Temple's bound as a function of the coupling for a Coulomb-plus-quadratic potential in three dimensions

A particle in three dimensions has H = −∇² + V with V = −4/r + gP and P = r² (ħ²/2m = 1). E₀ is its lowest energy. Enclose E₀ by explicit functions of a small g ≥ 0.

Bounds are rounded outwards (lower ones down, upper ones up). Percentage gaps come from the rounded numbers as printed.

The ground state has no node, so work among radial states. Here ∇²ψ = ψ″ + 2ψ′/r, with weight r².

At g = 0, φ = e^(−2r) has energy −4 and the next level is −1. As P ≥ 0, the next level stays at or above −1. Averaging over the normalized φ², ⟨rⁿ⁺¹⟩/⟨rⁿ⟩ = (n + 3)/4, so ⟨r²⟩ = 3/4, ⟨r³⟩ = 15/16, ⟨r⁴⟩ = 45/32, ⟨r⁵⟩ = 315/128, ⟨r⁶⟩ = 315/64, ⟨r⁷⟩ = 2835/256, ⟨r⁸⟩ = 14175/512, ⟨r⁹⟩ = 155925/2048 and ⟨r¹⁰⟩ = 467775/2048. Then
  ⟨P⟩ = ⟨r²⟩ = 3/4
  ⟨P²⟩ = ⟨r⁴⟩ = 45/32
so for g < 4, Temple's inequality puts E₀ between η = 3g/4 − 4 and η − (27/32)g²/(3 − 3g/4).

The state ψ = (1 + gh)φ with h = −r³/12 − r²/8 + 11/64 has ⟨h⟩ = 0 and cancels the first order, leaving (H − η)ψ = g²Rφ with R = (P − 3/4)h = −r⁵/12 − r⁴/8 + r³/16 + 17r²/64 − 33/256. Here
  ⟨h²⟩ = ⟨r⁶/144 + r⁵/48 + r⁴/64 − 11r³/384 − 11r²/256 + 121/4096⟩ = 35/1024 + 105/2048 + 45/2048 − 55/2048 − 33/1024 + 121/4096 = 319/4096
  ⟨R⟩ = ⟨−r⁵/12 − r⁴/8 + r³/16 + 17r²/64 − 33/256⟩ = −105/512 − 45/256 + 15/256 + 51/256 − 33/256 = −129/512
  ⟨hR⟩ = ⟨r⁸/144 + r⁷/48 + r⁶/96 − 17r⁵/384 − 7r⁴/128 + 11r³/512 + 253r²/4096 − 363/16384⟩ = 1575/8192 + 945/4096 + 105/2048 − 1785/16384 − 315/4096 + 165/8192 + 759/16384 − 363/16384 = 5451/16384
  ⟨R²⟩ = ⟨r¹⁰/144 + r⁹/48 + r⁸/192 − 23r⁷/384 − r⁶/16 + 7r⁵/128 + 421r⁴/4096 − 33r³/2048 − 561r²/8192 + 1089/65536⟩ = 51975/32768 + 51975/32768 + 4725/32768 − 21735/32768 − 315/1024 + 2205/16384 + 18945/131072 − 495/32768 − 1683/32768 + 1089/65536 = 337491/131072
So the squared norm is N = 1 + 319g²/4096, and the form of H − η is q = 5451g³/16384 − 129g²/512. With Δ = 3 − 3g/4, Temple's inequality reads (Δq − g⁴⟨R²⟩)/(ΔN − q) ≤ E₀ − η ≤ q/N while ΔN > q, that is
  (−387g²/512 + 19449g³/16384 − 370197g⁴/131072)/(3 − 3g/4 + 1989g²/4096 − 801g³/2048) ≤ E₀ − η ≤ (5451g³/16384 − 129g²/512)/(1 + 319g²/4096)
Both sides start with the second-order term −129g²/512.

The earlier formula gives the better lower bound at g = 1/2. At three couplings, the best bounds on E₀ and their gap as a share of the second-order term are
g | lower | upper | numerical (uncertified) | size of that term | gap
1/9 | −3.919451 | −3.919318 | −3.919410 | 0.00311 | 4.3%
1/4 | −3.8266 | −3.8229 | −3.8248 | 0.0157 | 24%
1/2 | −3.706 | −3.645 | −3.667 | 0.0630 | 97%